Three proposed lower bounds for Pm⁵⁺

In atomic units and in the continuum, 56 electrons around a fixed charge 61 have H = Σ (pᵢ²/2 − 61/rᵢ) + Σ 1/rᵢⱼ, with 1540 pairs. E is the lowest energy.
Test these claims.
(a) The shells up to n hold about 2n³/3 electrons and each full one binds by 61², so E ≥ −61²·84^(1/3).
(b) The shells hold 2, 8, 18, 28. Each electron is screened by those in lower shells and by half of the others in its own, so E ≥ −2·60.5²/2 − 8·55.5²/8 − 18·42.5²/18 − 28·19.5²/32.
(c) The repulsion is at least the Hartree energy, and so at least its tangent at a cloud with potential 56(1/r − 7.6/(e^(7.6r) − 1)), whose self-energy is below 56²·7.6/7. The screened levels sum to at least −6770.7, so E ≥ −6770.7 − 56²·7.6/7.

Final and intermediate bounds are rounded outwards (lower ones down, upper ones up) unless marked otherwise, with their coefficients rounded in the safe direction. Gaps come from the printed bounds.

1. A trial state. For this bound, take the filling 1s² 2p⁶ 2s² 3d¹⁰ 3s² 3p⁶ 4f¹⁴ 4s² 4p⁶ 4d⁶, which needn't be the atom's own. Average over determinants and drop exchange. By Newton's theorem each pair repels by at most ⟨1/r⟩ of its later member, so each subshell sees a point charge Z* and can be hydrogenic. Within a nodeless one there is a further factor 1 − C(4n, 2n)/16ⁿ, at most 5/8 for 1s, 0.73 for 2p, 0.78 for 3d and 0.81 for 4f. Some combination of hydrogenic 3d and 4d is orthogonal to the 3d already chosen, and serves as 4d with energy at most −Z*²/32; likewise for 2s, 3s, 3p, 4s and 4p.
1s²: Z* = 61 − 5/16 = 60.6875, energy −2·60.6875²/2 ≤ −3682
2p⁶: Z* = 61 − 2 − 2.5·0.73 = 57.175, energy −6·57.175²/8 ≤ −2451
2s²: Z* = 61 − 8 − 0.5 = 52.5, energy −2·52.5²/8 ≤ −689
3d¹⁰: Z* = 61 − 10 − 4.5·0.78 = 47.49, energy −10·47.49²/18 ≤ −1252
3s²: Z* = 61 − 20 − 0.5 = 40.5, energy −2·40.5²/18 ≤ −182
3p⁶: Z* = 61 − 22 − 2.5 = 36.5, energy −6·36.5²/18 ≤ −444
4f¹⁴: Z* = 61 − 28 − 6.5·0.81 = 27.735, energy −14·27.735²/32 ≤ −336
4s²: Z* = 61 − 42 − 0.5 = 18.5, energy −2·18.5²/32 ≤ −21
4p⁶: Z* = 61 − 44 − 2.5 = 14.5, energy −6·14.5²/32 ≤ −39
4d⁶: Z* = 61 − 50 − 2.5 = 8.5, energy −6·8.5²/32 ≤ −13
The sum gives E ≤ −9109.

2. A bound that holds. The bare shells give −(3721/2)·(2 + 8/4 + 18/9 + 28/16) ≥ −14419. Let v = δ/(e^(δr) − 1). Lowering the centrifugal 1/r² to v² + δv makes −61v solvable (Eckart), with levels −(61/n − nδ/2)²/2 for all ℓ < n. Once n²δ ≥ 122 a level counts as 0, which is higher. Their filled sum is at least
S = −(61 − δ/2)² − 4(61/2 − δ)² − 9(61/3 − 3δ/2)² − 14(61/4 − 2δ)² = −115351/8 + 1708δ − 161δ²/2.
A cloud with potential Q(1/r − v) turns p²/2 − 61/r into Q/61 of the screened operator plus 1 − Q/61 of the bare one, and each is filled separately. The kernel (1 − e^(−μr))/r < 1/r is positive definite, and completing its square about a potential u(r)/r with u(0) = 0 gives Σ 1/rᵢⱼ ≥ Σ u(rᵢ)/rᵢ − ½∫(u′² + u″²/μ²)dr − 28μ. For u = Q(1 − rv) the integral term is Q²(δ + δ³/(5μ²))(15 − π²)/36, and (15 − π²)/36 < 1/7. The rows show the best Q from a scan of integers, and one other.
Q = 56, μ = 1.9δ: E ≥ (56/61)S − (5/61)·14419 − (3136/7 + 3136/(35·1.9²) + 56·1.9/2)δ ≥ −14419 + 1041δ − 73.91δ², at least −10754 for δ = 7.
Q = 61, μ = 2δ: E ≥ S − (3721/7 + 3721/(35·2²) + 56·2/2)δ ≥ −14419 + 1093δ − 80.5δ², at least −10709 for δ = 6.8.

3. The claims.
(a) comes to −16297 (rounded down), and is sound. The shells up to n hold n(n + 1)(2n + 1)/3, which is more, so the estimate errs on the safe side: exact filling gives −(3721/2)·(2 + 8/4 + 18/9 + 28/16) ≥ −14419.
(b) comes to −8880 (rounded down), and is false: the trial state lies at least 229 below it. Newton's theorem makes that the most screening, not the least, so the number is an upper bound.
(c) comes to about −10175, which the bounds here don't decide. The argument fails. The Hartree energy counts 56²/2 pairs where there are 1540, and knows nothing of exchange or correlation. Step 2 pays for that through μ.

Result: −10709 ≤ E ≤ −9109. Relative to the trial state's total binding, 9109, the gaps are 17.6% (Onsager) and 78.9% (claim (a)).